Relaxation rate of a facilitated spin chain with additive rates

In equilibrium the sites of an infinite chain independently hold 0 or 1, with probabilities 1/5 and 4/5. Site i is redrawn at a rate equal to the number of the sets {i − 1, i + 3}, {i + 1, i + 3} and {i + 2, i + 3} that hold only 1's. Bound the generator's gap Δ.

All bounds are rounded outwards (lower ones down, upper ones up). The percentage width comes from the printed bounds.

Minus the generator is H = Σhᵢ, where hᵢ = g(1 − average over site i), and the rate g depends on the context, which is written with a dot for that site. A site with 111 on its right is always mobile, so that string can spread to free any site, and only constants are invariant.

On 2 free sites (in parentheses) between fixed ones, the nonzero blocks of H are
0(00,01,10,11)011: [[4,−4,0,0], [−1,5,0,−4], [0,0,8,−8], [0,−1,−2,3]]/5, characteristic polynomial x(25x³ − 100x² + 119x − 40), eigenvalues 0, 0.571, 1.34, 2.09
0(00,01)101 (and 6 more with this spectrum): [[4,−4], [−1,1]]/5, eigenvalues 0, 1
0(00,01,10,11)111: [[12,−8,−4,0], [−2,10,0,−8], [−1,0,13,−12], [0,−2,−3,5]]/5, characteristic polynomial x(25x³ − 200x² + 509x − 410), eigenvalues 0, 1.70, 2.63, 3.67
0(01,11)110 (and 4 more with this spectrum): [[8,−8], [−2,2]]/5, eigenvalues 0, 2
1(00,01,10,11)011: [[8,−4,−4,0], [−1,9,0,−8], [−1,0,9,−8], [0,−2,−2,4]]/5, characteristic polynomial x(5x − 9)(5x² − 21x + 20), eigenvalues 0, (21 − √41)/10, 9/5, (21 + √41)/10
1(00,01,10,11)111: [[16,−8,−8,0], [−2,14,0,−12], [−2,0,14,−12], [0,−3,−3,6]]/5, characteristic polynomial x(5x − 14)(5x² − 36x + 60), eigenvalues 0, (18 − 2√6)/5, 14/5, (18 + 2√6)/5
1(01,11)110: [[12,−12], [−3,3]]/5, eigenvalues 0, 3

On 3 free sites, the slowest blocks of H are
0(000,001,010,011)011 (and 2 more with this spectrum): [[4,−4,0,0], [−1,5,0,−4], [0,0,8,−8], [0,−1,−2,3]]/5, characteristic polynomial x(25x³ − 100x² + 119x − 40), eigenvalues 0, 0.571, 1.34, 2.09
0(000,001,100,101)101: [[4,−4,0,0], [−1,5,0,−4], [0,0,4,−4], [0,−1,−1,2]]/5, characteristic polynomial x(x − 1)(5x² − 10x + 4), eigenvalues 0, (5 − √5)/5, 1, (5 + √5)/5
0(000,001,010,011,100,101,110,111)111: [[12,−8,−4,0,0,0,0,0], [−2,14,0,−8,0,−4,0,0], [−1,0,17,−12,0,0,−4,0], [0,−2,−3,13,0,0,0,−8], [0,0,0,0,16,−8,−8,0], [0,−1,0,0,−2,15,0,−12], [0,0,−1,0,−2,0,15,−12], [0,0,0,−2,0,−3,−3,8]]/5, eigenvalues 0, 1.36, 2.21, 2.71, 2.85, …
0(001,011)010 (and 10 more with this spectrum): [[4,−4], [−1,1]]/5, eigenvalues 0, 1
1(000,001,100,101)101: [[8,−4,−4,0], [−1,9,0,−8], [−1,0,5,−4], [0,−2,−1,3]]/5, characteristic polynomial x(x − 1)(5x² − 20x + 19), eigenvalues 0, 1, (10 − √5)/5, (10 + √5)/5

Upper bounds. A test function Σₓe^(ikx)uₓ gives Δ ≤ f/S, its Dirichlet form over its variance, per site. Below, [w] is 1 where the string w occurs and 0 elsewhere. For u = [000000] at k = 0, f sums probability × rate × |change|² over one direction of each move that contributes: 00000(1→0)011 64/1953125 × 1/5 × 4; 00000(1→0)101 64/1953125 × 1/5 × 1; 00000(1→0)111 256/1953125 × 2/5 × 1; 10000(1→0)011 256/1953125 × 1/5 × 1. S is the Fourier sum of the covariances at all distances, and both come from unrounded values. The best few distinct bounds from each length of string, with k the best multiple of π/2 or π/3 for each u:
u | mean | covariance at distance 0, 1, … | k | S | f | Δ ≤
[0] | 1/5 | 4/25 | 0 | 4/25 | 192/625 | 48/25
[00] | 1/25 | 24/625, 4/625 | 0 | 32/625 | 0.090112 | 44/25
[01] | 4/25 | 84/625, −16/625 | π | 116/625 | 0.381 | 2.06
[000] | 1/125 | 124/15625, 24/15625, 4/15625 | 0 | 36/3125 | 1408/78125 | 352/225
[101] | 16/125 | 0.112, −256/15625, 64/15625 | π | 0.1526 | 0.3056 | 2.01
[0000] | 1/625 | 0.00160, 0.000317, 24/390625, 4/390625 | 0 | 928/390625 | 1088/390625 | 34/29
[00000] | 1/3125 | 0.000320, 0.0000639, 0.0000127, 2.46×10⁻⁶, … | 0 | 0.000479 | 0.000557 | 1.17
[000000] | 1/15625 | 0.0000640, 0.0000128, 2.56×10⁻⁶, 5.08×10⁻⁷, … | 0 | 23424/244140625 | 1088/9765625 | 425/366
Optimizing u on 2, 3, 7, 9 sites (2, 4, 64, 256 parameters, 0.3 s) gives Δ ≤ 1.61, 1.38, 0.755, 0.704 at k = 0.

Lower bounds. Let εₘ be the least nonzero level of m consecutive terms with the worst fixed boundary. Terms more than 3 apart commute, so their products are ≥ 0, and ‖h‖ ≤ 3. Squaring the block and adding its translates, as Knabe did, then gives Δ ≥ (mεₘ − 3² × 3)/(m − 3), which no length below makes positive. More flexibly, a semidefinite program makes Σᵢⱼhᵢhⱼ/(m − |i − j|) − γΣhᵢ/m + Y⊗1 − 1⊗Y ≥ 0 on the block, where Y acts on the excited states of m − 1 terms, within each class of strings that they connect. Over all translates Y cancels and only distant products are missing, so H² ≥ γH and Δ ≥ γ.
m | largest matrix | εₘ ≥ | that boundary | unknowns in Y | γ | seconds
4 | 16 | 0.3837 | 0…011 | 145 | fails (≈ −0.057) | 0.06
5 | 32 | 0.3042 | 0…011 | 636 | 0.0400 | 0.5
6 | 64 | 0.2945 | 0…101 | 2578 | 0.0545 | 6
7 | 128 | 0.2532 | 0…011 | – | not run | 0.1
8 | 256 | 0.2293 | 0…011 | – | not run | 0.2

What mattered at m = 5. Each version of that inequality is limited by a worst block state (uncertified), whose products at distance 0, 1, … add up to about the best γ, in units of its energy. With Y = 0 it has 8, 45, <1, 9, 38% of its energy on successive terms, whereas Y forces equal shares.
version | % of its energy in the leading contexts | products by distance | γ
Y = 0 | 1·111: 68, 0·111: 14, 1·011: 8, 1·101: 6, the rest: 4 | 2.631, −0.061, −0.044, −2.899, 0.002 | none
no products beyond distance 3 | 0·101: 65, 0·011: 20, 1·011: 13, 1·001: 2 | 1.132, −0.354, −0.003, −0.807 | none
full | 0·101: 64, 0·011: 27, 1·011: 7, 1·001: 2 | 1.0675, −0.2932, −0.0691, −0.6929, 0.0278 | 0.0400

So 0.0545 ≤ Δ ≤ 0.704, a width of 92% of the upper bound.